20 strictly correlated electrons in an exponential cloud

In continuous three-dimensional space, 20 electrons have a density ρ ∝ exp(−2r). Pairs at distance d repel with w = 1/d. V is the least mean repulsion of any plan, a joint distribution of the 20 positions with density ρ.

Bounds on V are rounded outwards (lower ones down, upper ones up), and percentages come from the printed numbers unless stated otherwise. Each ⟨1/r⟩_k is rounded up.

A simple plan puts electron k in the k-th concentric shell of unit charge, in a random direction. By Newton's theorem it sees the inner ones as central charges, so V ≤ Σ(k − 1)⟨1/r⟩_k ≤ 1·2.09 + 2·1.65 + 3·1.40 + 4·1.23 + 5·1.10 + 6·0.998 + 7·0.914 + 8·0.841 + 9·0.778 + 10·0.721 + 11·0.669 + 12·0.621 + 13·0.576 + 14·0.532 + 15·0.489 + 16·0.446 + 17·0.401 + 18·0.349 + 19·0.270 ≤ 116.

Upper bounds. The mean number N(r) within r is 1, 2, … at r = 0.409, 0.551, 0.665, 0.768, 0.864, 0.957, 1.05, 1.14, 1.24, 1.34, 1.44, 1.55, 1.67, 1.81, 1.96, 2.14, 2.36, 2.66, 3.15. Cut ρ into 2000 thin shells of equal weight, deal them into 100 equally likely configurations, optimize each one's angles and rotate it at random. Placing electrons at N(r) = t, 1 + t, 2 + t, … for 0 < t < 1 gives V ≤ 103.206, the zigzag t, 2 − t, 2 + t, 4 − t, 4 + t, … gives 103.098, and annealing the deal gives 103.062 (13 s).

Lower bounds. Suppose w ≥ g = u(r) + u(r′) + Σ_{l≤L} K_l(r, r′) P_l(cos θ) at all radii and mutual angles θ, where each kernel K_l is positive semidefinite. Summed over all pairs and self-pairs, its term is a sum of squared multipole moments, which average at least those of ρ (zero for l > 0). So V ≥ 19∫ρu + ½∬ρρK₀ − ½Σ∫ρK_l(r, r). A semidefinite program finds g in 20 radial splines, and interval arithmetic checks it everywhere, lowering it slightly where needed. Gaps to the best plan are relative to its repulsion:
L | unknowns | V ≥ | gap | time | g at r = r′ = 1.3
0 | 210 | 75.048 | 27% | 6 s | 0.385
1 | 420 | 96.808 | 6.1% | 8 s | 0.543 + 0.238 cos θ
2 | 630 | 101.050 | 2.0% | 10 s | 0.592 + 0.313 cos θ + 0.106 P₂
3 | 840 | 102.694 | 0.36% | 13 s | 0.626 + 0.377 cos θ + 0.179 P₂ + 0.063 P₃
4 | 1050 | 102.970 | 0.089% | 17 s | 0.640 + 0.405 cos θ + 0.217 P₂ + 0.092 P₃ + 0.025 P₄
6 | 1470 | 102.976 | 0.083% | 28 s | 0.645 + 0.414 cos θ + 0.230 P₂ + 0.104 P₃ + 0.034 P₄ + 0.006 P₅
Terms of g under 0.0005 in size are left out.

So 102.976 ≤ V ≤ 103.062. What follows is uncertified. In the best plan, multipole fluctuations account for 3% of the unrounded gap (l = 0), 8% (l = 1), 14% (l = 2), 10% (l = 3) and 10% (l = 4). The rest is any other l, w − g on the plan's pairs, and discretization.

The bound's derivative approximates the Kantorovich potential v = δV/δρ; a trap −v would balance the repulsion. The last three columns are averages over the best plan, for an electron at r and for the count within r:
r | N(r) | ρ | v − v(4.2) | r² × outward force | distance to nearest neighbour | count's variance
0.22 | 0.20 | 4.1 | 12.0 | 0.13 | 0.74 | 0.2
0.33 | 0.59 | 3.3 | 11.6 | 0.40 | 0.74 | 0.2
0.63 | 2.68 | 1.8 | 10.3 | 2.07 | 0.77 | 1.1
0.84 | 4.75 | 1.2 | 9.13 | 3.81 | 0.85 | 0.7
1 | 6.47 | 0.86 | 8.28 | 5.27 | 0.91 | 0.9
1.2 | 8.61 | 0.58 | 7.26 | 7.08 | 0.99 | 1.1
1.4 | 10.61 | 0.39 | 6.32 | 8.80 | 1.1 | 0.8
1.7 | 13.21 | 0.21 | 5.07 | 11.02 | 1.3 | 1.1
2 | 15.24 | 0.12 | 4.03 | 12.76 | 1.4 | 0.6
2.4 | 17.15 | 0.052 | 2.89 | 14.48 | 1.7 | 1.3
3.5 | 19.41 | 0.0058 | 0.826 | 16.93 | 2.5 | 0.2
4.2 | 19.80 | 0.0014 | 0 | 17.63 | 3.2 | 0.2

How closely the rounded series for g follow w at r = r′ = 1.3 (rounded and not yet lowered, they can slightly exceed it):
θ | w | L = 1 | L = 2 | L = 4 | L = 6
15° | 2.947 | 0.773 | 0.990 | 1.317 | 1.362
30° | 1.486 | 0.749 | 0.929 | 1.157 | 1.181
45° | 1.005 | 0.711 | 0.840 | 0.954 | 0.961
60° | 0.769 | 0.662 | 0.735 | 0.768 | 0.768
75° | 0.632 | 0.605 | 0.631 | 0.630 | 0.631
90° | 0.544 | 0.543 | 0.539 | 0.541 | 0.543
105° | 0.485 | 0.481 | 0.469 | 0.484 | 0.485
120° | 0.444 | 0.424 | 0.422 | 0.443 | 0.444
150° | 0.398 | 0.337 | 0.387 | 0.396 | 0.399
180° | 0.385 | 0.305 | 0.385 | 0.385 | 0.385

Each program's dual is a relaxed pair distribution. In any plan 20 + 2⟨Σ_{i<j} P_l(cos θ)⟩ is a mean square, but these distributions need to keep it nonnegative only for l ≤ L:
l | L = 1 | L = 2 | L = 4 | L = 6 | plan
1 | 0.1 | 0.2 | 0.2 | 0.1 | 0.1
2 | −164 | 0.3 | 1.2 | 1.5 | 1.8
3 | 47 | −154 | 0.6 | 0.2 | 0.8
4 | 150 | 146 | 13 | 14 | 14
5 | −13 | 4 | −8 | 0.4 | 2.4
6 | −78 | 116 | 83 | 77 | 74